10 repelling beads joined by 11 springs

Classical beads a to j move in a plane. Each of the springs ab, aj, bc, bj, cd, ce, ef, ei, fg, fh, gh has the energy r²/2, and each of the 45 pairs of beads adds 1/r², r being their distance. Springs can cross. Enclose the lowest energy E₀.

Bounds are rounded outwards (lower ones down, upper ones up), the best c down, and energies in other dimensions up. Unless stated otherwise, gaps come from the printed bounds, and shares of the gap are rounded so that they add up.

For any w > 0, 1/r² ≥ m(w) − wr²/2 with m = √(2w), and equality at w = 2/r⁴. Giving each pair a weight w leaves Σ m(w) plus a quadratic form in the positions, with the matrix Ω = L − L(w), where L is the springs' graph Laplacian and L(w) that of the weights. So Ω ⪰ 0 proves E₀ ≥ Σ m(w).

Equal weights. The degrees are 2, 3, 3, 1, 3, 3, 2, 2, 1, 2, and det(λ − L) = λ(λ − 3)²(λ³ − 7λ² + 13λ − 5)(λ⁴ − 9λ³ + 23λ² − 15λ + 2). Its lowest nonzero root, 0.17918, must cover the eigenvalue 10w of L(w), so w = 0.01791 (rounded down) and E₀ ≥ 8.51.

Paths. There are 11, 10, 12, 8, 4 pairs at graph distances D = 1, 2, 3, 4, 5. Try w = c/D⁴. By Cauchy–Schwarz a pair's r² is at most D times the sum of r² along a shortest path, so it loads each spring there by c/D³, shared equally among such paths. The loads, divided by c, are
ce: 1 + 4/8 + 8/27 + 8/64 + 4/125 = 1.9533
bc ef: 1 + 4/8 + 6/27 + 6/64 + 4/125 = 1.848
cd ei: 1 + 2/8 + 4/27 + 2/64 = 1.4294
ab bj fg fh: 1 + 1/8 + 2/27 + 2/64 + 2/125 = 1.2463
aj gh: 1
Loads up to 1 keep Ω ⪰ 0, so c ≈ 0.5120. The unrounded c gives m ≈ 1.0119, 0.2530, 0.1124, 0.0632, 0.0405 and E₀ ≥ 15.67. Testing Ω directly allows c = 0.6139, for 17.16.

Free weights. E is convex in the Gram matrix of the beads, so its minimum in 9 dimensions is easy to find, and its unrounded distances give the best w, here rounded down.
pairs | D | r | w | m | r in 2D
ab bj fg fh | 1 | 1.263 | 0.784 | 1.2522 | 1.26–1.27
aj gh | 1 | 1.170 | 1.06 | 1.4560 | 1.17
bc ef | 1 | 1.458 | 0.442 | 0.9402 | 1.46
cd ei | 1 | 1.316 | 0.665 | 1.1533 | 1.31
ce | 1 | 1.498 | 0.396 | 0.8899 | 1.51
ac cj eg eh | 2 | 2.643 | 0.0409 | 0.2860 | 2.64–2.66
bd fi | 2 | 2.246 | 0.0786 | 0.3965 | 2.21
be cf | 2 | 2.763 | 0.0343 | 0.2619 | 2.79
ci de | 2 | 2.358 | 0.0646 | 0.3594 | 2.37
ad dj gi hi | 3 | 3.273 | 0.0174 | 0.1865 | 2.99–3.47
ae cg ch ej | 3 | 3.884 | 0.00879 | 0.1326 | 3.78–4.05
bf | 3 | 3.969 | 0.00805 | 0.1269 | 4.20
bi df | 3 | 3.428 | 0.0144 | 0.1697 | 3.18
di | 3 | 3.124 | 0.021 | 0.2049 | 3.52
af bg bh fj | 4 | 5.035 | 0.00311 | 0.0789 | 5.24–5.43
ai dg dh ij | 4 | 4.454 | 0.00508 | 0.1008 | 3.80–4.41
ag ah gj hj | 5 | 6.055 | 0.00148 | 0.0544 | 6.36–6.67
Ω has the diagonal 0.078, 0.848, 1.299, 0.111, 1.299, 0.848, 0.078, 0.078, 0.111, 0.078, and exact elimination finds only the positive pivots 0.08, 0.248, 0.482, 0.01, 0.195, 0.110, 0.009, 0.0006, 0.0004. So E₀ ≥ 19.061. Weights of 14 digits (0.01 s) give 19.084, and with the best of 150 descents in 2D,
19.084 ≤ E₀ ≤ 19.121.

Relative to the upper bound, the gap is 55% with equal weights, 18% with paths, 10% with the best c and 0.19% with free weights. The relaxed optimum spans 5 dimensions (numerically), with Σx² = 46.1, 5.09, 3.75, 0.684, 0.684 along its principal axes. The trial has Σx² = 51.4, 7.17. Of the gap, from unrounded values, 1.3% is the quadratic form Ω, and the tangents lose 98.7%, led by the rows of ai (28.7%), ad (23.2%) and di (16.5%). The best energies found in 1D (27.796) and in 3D (19.087) obey the same bound.